The cost of spin 21/2 in Ag²⁶⁺

In atomic units and in the continuum, 21 electrons around a fixed charge 47 have H = Σ (pᵢ²/2 − 47/rᵢ) + Σ 1/rᵢⱼ, with 210 pairs. E is the lowest energy, and E′ the lowest with 21 spins up and 0 down (total spin 21/2). Bound Δ = E′ − E.

Final and intermediate bounds are rounded outwards (lower ones down, upper ones up), with their coefficients rounded in the safe direction. Percentages come from the printed numbers.

1. Bare shells. Each spin has n² places at −2209/(2n²). Freely filled, the shells hold 2, 8, 11. At spin 21/2 they hold 1, 4, 9, 7 up. Without repulsion,
E ≥ −(2209/2)·(2 + 8/4 + 11/9) = −103823/18 ≥ −5768,
E′ ≥ −(2209/2)·(1 + 4/4 + 9/9 + 7/16) = −121495/32 ≥ −3797.

2. Screened shells. Let v = δ/(e^(δr) − 1). Lowering the centrifugal 1/r² to v² + δv makes −47v solvable (Eckart), with levels −(47/n − nδ/2)²/2 for all ℓ < n. Once n²δ ≥ 94 a level counts as 0, which is higher. The two fillings give at least
S = −(47 − δ/2)² − 4(47/2 − δ)² − (11/2)(47/3 − 3δ/2)² = −103823/18 + 987δ/2 − 133δ²/8;
S′ = −(1/2)(47 − δ/2)² − 2(47/2 − δ)² − (9/2)(47/3 − 3δ/2)² − (7/2)(47/4 − 2δ)² = −121495/32 + 987δ/2 − 105δ²/4.
A cloud with potential Q(1/r − v) turns p²/2 − 47/r into Q/47 of the screened operator plus 1 − Q/47 of the bare one, and each is filled separately.

3. Onsager's inequality. The kernel (1 − e^(−μr))/r < 1/r is positive definite, and completing its square about a potential u(r)/r with u(0) = 0 gives Σ 1/rᵢⱼ ≥ Σ u(rᵢ)/rᵢ − ½∫(u′² + u″²/μ²)dr − 21μ/2. For u = Q(1 − rv) the integral term is Q²(δ + δ³/(5μ²))(15 − π²)/36, and (15 − π²)/36 < 1/7. Here and below, the rows show each energy's best Q from a scan of integers, and one other.
Q = 21, μ = 1.3δ: E ≥ (21/47)S − (26/47)·5768 − (441/7 + 441/(35·1.3²) + 21·1.3/2)δ ≥ −5768 + 136.3δ − 7.429δ², at least −5143 for δ = 9.2.
Q = 24, μ = 1.5δ: E ≥ (24/47)S − (23/47)·5768 − (576/7 + 576/(35·1.5²) + 21·1.5/2)δ ≥ −5768 + 146.6δ − 8.490δ², at least −5136 for δ = 8.6.
Q = 21, μ = 1.3δ: E′ ≥ (21/47)S′ − (26/47)·3797 − (441/7 + 441/(35·1.3²) + 21·1.3/2)δ ≥ −3797 + 136.3δ − 11.73δ², at least −3402 for δ = 5.8.
Q = 24, μ = 1.5δ: E′ ≥ (24/47)S′ − (23/47)·3797 − (576/7 + 576/(35·1.5²) + 21·1.5/2)δ ≥ −3797 + 146.6δ − 13.41δ², at least −3397 for δ = 5.5.

4. Trial states. For this bound, take the fillings 1s² 2p⁶ 2s² 3d¹⁰ 3s¹ and 1s¹ 2p³ 2s¹ 3d⁵ 3s¹ 3p³ 4f⁷, which needn't be the atom's own. Average over determinants and drop exchange. By Newton's theorem each pair repels by at most ⟨1/r⟩ of its later member, so each subshell sees a point charge Z* and can be hydrogenic. Within a nodeless one there is a further factor 1 − C(4n, 2n)/16ⁿ, at most 5/8 for 1s, 0.73 for 2p, 0.78 for 3d and 0.81 for 4f. Some combination of hydrogenic 2p and 3p is orthogonal to the 2p already chosen, and serves as 3p with energy at most −Z*²/18; likewise for 2s and 3s.
1s²: Z* = 47 − 5/16 = 46.6875, energy −2·46.6875²/2 ≤ −2179
2p⁶: Z* = 47 − 2 − 2.5·0.73 = 43.175, energy −6·43.175²/8 ≤ −1398
2s²: Z* = 47 − 8 − 0.5 = 38.5, energy −2·38.5²/8 ≤ −370
3d¹⁰: Z* = 47 − 10 − 4.5·0.78 = 33.49, energy −10·33.49²/18 ≤ −623
3s¹: Z* = 47 − 20 = 27, energy −27²/18 ≤ −40
The sum gives E ≤ −4610.
1s¹ (1↑, 0↓): Z* = 47, energy −47²/2 ≤ −1104
2p³ (3↑, 0↓): Z* = 47 − 1 − 0.73 = 45.27, energy −3·45.27²/8 ≤ −768
2s¹ (1↑, 0↓): Z* = 47 − 4 = 43, energy −43²/8 ≤ −231
3d⁵ (5↑, 0↓): Z* = 47 − 5 − 2·0.78 = 40.44, energy −5·40.44²/18 ≤ −454
3s¹ (1↑, 0↓): Z* = 47 − 10 = 37, energy −37²/18 ≤ −76
3p³ (3↑, 0↓): Z* = 47 − 11 − 1 = 35, energy −3·35²/18 ≤ −204
4f⁷ (7↑, 0↓): Z* = 47 − 14 − 3·0.81 = 30.57, energy −7·30.57²/32 ≤ −204
The sum gives E′ ≤ −3041.

Result: Δ ≥ 4610 − 3397 = 1213 and Δ ≤ 5136 − 3041 = 2095. So the ground state of Ag²⁶⁺ has spin at most 19/2. The bare shells already prove this, with Δ ≥ 813. The interval from 1213 to 2095 is 44.7% as wide as the bare value of Δ, which step 1 puts at 5768 − 3797 = 1971. A numerical mean field gives −4771 and −3175, so Δ ≈ 1596 (uncertified).

Second case. The cost of spin 19/2 in Bk⁷⁶⁺. 21 electrons around a fixed charge 97 have H = Σ (pᵢ²/2 − 97/rᵢ) + Σ 1/rᵢⱼ, with 210 pairs. E is the lowest energy, and E′ the lowest with 20 spins up and 1 down (total spin at least 19/2).

1. Bare shells. Each spin has n² places at −9409/(2n²). Freely filled, the shells hold 2, 8, 11. At spin 19/2 they hold 1, 4, 9, 6 up and 1 down. Without repulsion,
E ≥ −(9409/2)·(2 + 8/4 + 11/9) = −442223/18 ≥ −24568,
E′ ≥ −(9409/2)·(2 + 4/4 + 9/9 + 6/16) = −329315/16 ≥ −20583.

2. Screened shells. The two fillings give at least
S = −(97 − δ/2)² − 4(97/2 − δ)² − (11/2)(97/3 − 3δ/2)² = −442223/18 + 2037δ/2 − 133δ²/8;
S′ = −(97 − δ/2)² − 2(97/2 − δ)² − (9/2)(97/3 − 3δ/2)² = −18818 + 1455δ/2 − 99δ²/8, if δ ≥ 97/8, which unbinds n = 4 and leaves 6 of the 21 at zero energy.

3. Onsager's inequality. The kernel (1 − e^(−μr))/r < 1/r is positive definite, and completing its square about a potential u(r)/r with u(0) = 0 gives Σ 1/rᵢⱼ ≥ Σ u(rᵢ)/rᵢ − ½∫(u′² + u″²/μ²)dr − 21μ/2.
Q = 21, μ = 1.3δ: E ≥ (21/97)S − (76/97)·24568 − (441/7 + 441/(35·1.3²) + 21·1.3/2)δ ≥ −24568 + 136.3δ − 3.600δ², at least −23278 for δ = 19.
Q = 24, μ = 1.5δ: E ≥ (24/97)S − (73/97)·24568 − (576/7 + 576/(35·1.5²) + 21·1.5/2)δ ≥ −24568 + 146.6δ − 4.114δ², at least −23263 for δ = 18.
Q = 21, μ = 1.3δ: E′ ≥ (21/97)S′ − (76/97)·20583 − (441/7 + 441/(35·1.3²) + 21·1.3/2)δ ≥ −20201 + 73.39δ − 2.680δ², at least −19699 for δ = 14.
Q = 23, μ = 1.4δ: E′ ≥ (23/97)S′ − (74/97)·20583 − (529/7 + 529/(35·1.4²) + 21·1.4/2)δ ≥ −20165 + 74.51δ − 2.935δ², at least −19693 for δ = 13.

4. Trial states.
1s²: Z* = 97 − 5/16 = 96.6875, energy −2·96.6875²/2 ≤ −9348
2p⁶: Z* = 97 − 2 − 2.5·0.73 = 93.175, energy −6·93.175²/8 ≤ −6511
2s²: Z* = 97 − 8 − 0.5 = 88.5, energy −2·88.5²/8 ≤ −1958
3d¹⁰: Z* = 97 − 10 − 4.5·0.78 = 83.49, energy −10·83.49²/18 ≤ −3872
3s¹: Z* = 97 − 20 = 77, energy −77²/18 ≤ −329
The sum gives E ≤ −22018.
1s²: Z* = 97 − 5/16 = 96.6875, energy −2·96.6875²/2 ≤ −9348
2p³ (3↑, 0↓): Z* = 97 − 2 − 0.73 = 94.27, energy −3·94.27²/8 ≤ −3332
2s¹ (1↑, 0↓): Z* = 97 − 5 = 92, energy −92²/8 = −1058
3d⁵ (5↑, 0↓): Z* = 97 − 6 − 2·0.78 = 89.44, energy −5·89.44²/18 ≤ −2222
3s¹ (1↑, 0↓): Z* = 97 − 11 = 86, energy −86²/18 ≤ −410
3p³ (3↑, 0↓): Z* = 97 − 12 − 1 = 84, energy −3·84²/18 = −1176
4f⁶ (6↑, 0↓): Z* = 97 − 15 − 2.5·0.81 = 79.975, energy −6·79.975²/32 ≤ −1199
The sum gives E′ ≤ −18745.

Result: Δ ≥ 22018 − 19693 = 2325 and Δ ≤ 23263 − 18745 = 4518. So the ground state of Bk⁷⁶⁺ has spin at most 17/2. The bare shells already prove this, with Δ ≥ 1435. The interval from 2325 to 4518 is 55.0% as wide as the bare value of Δ, which step 1 puts at 24568 − 20583 = 3985. A numerical mean field gives −22416 and −19060, so Δ ≈ 3356 (uncertified).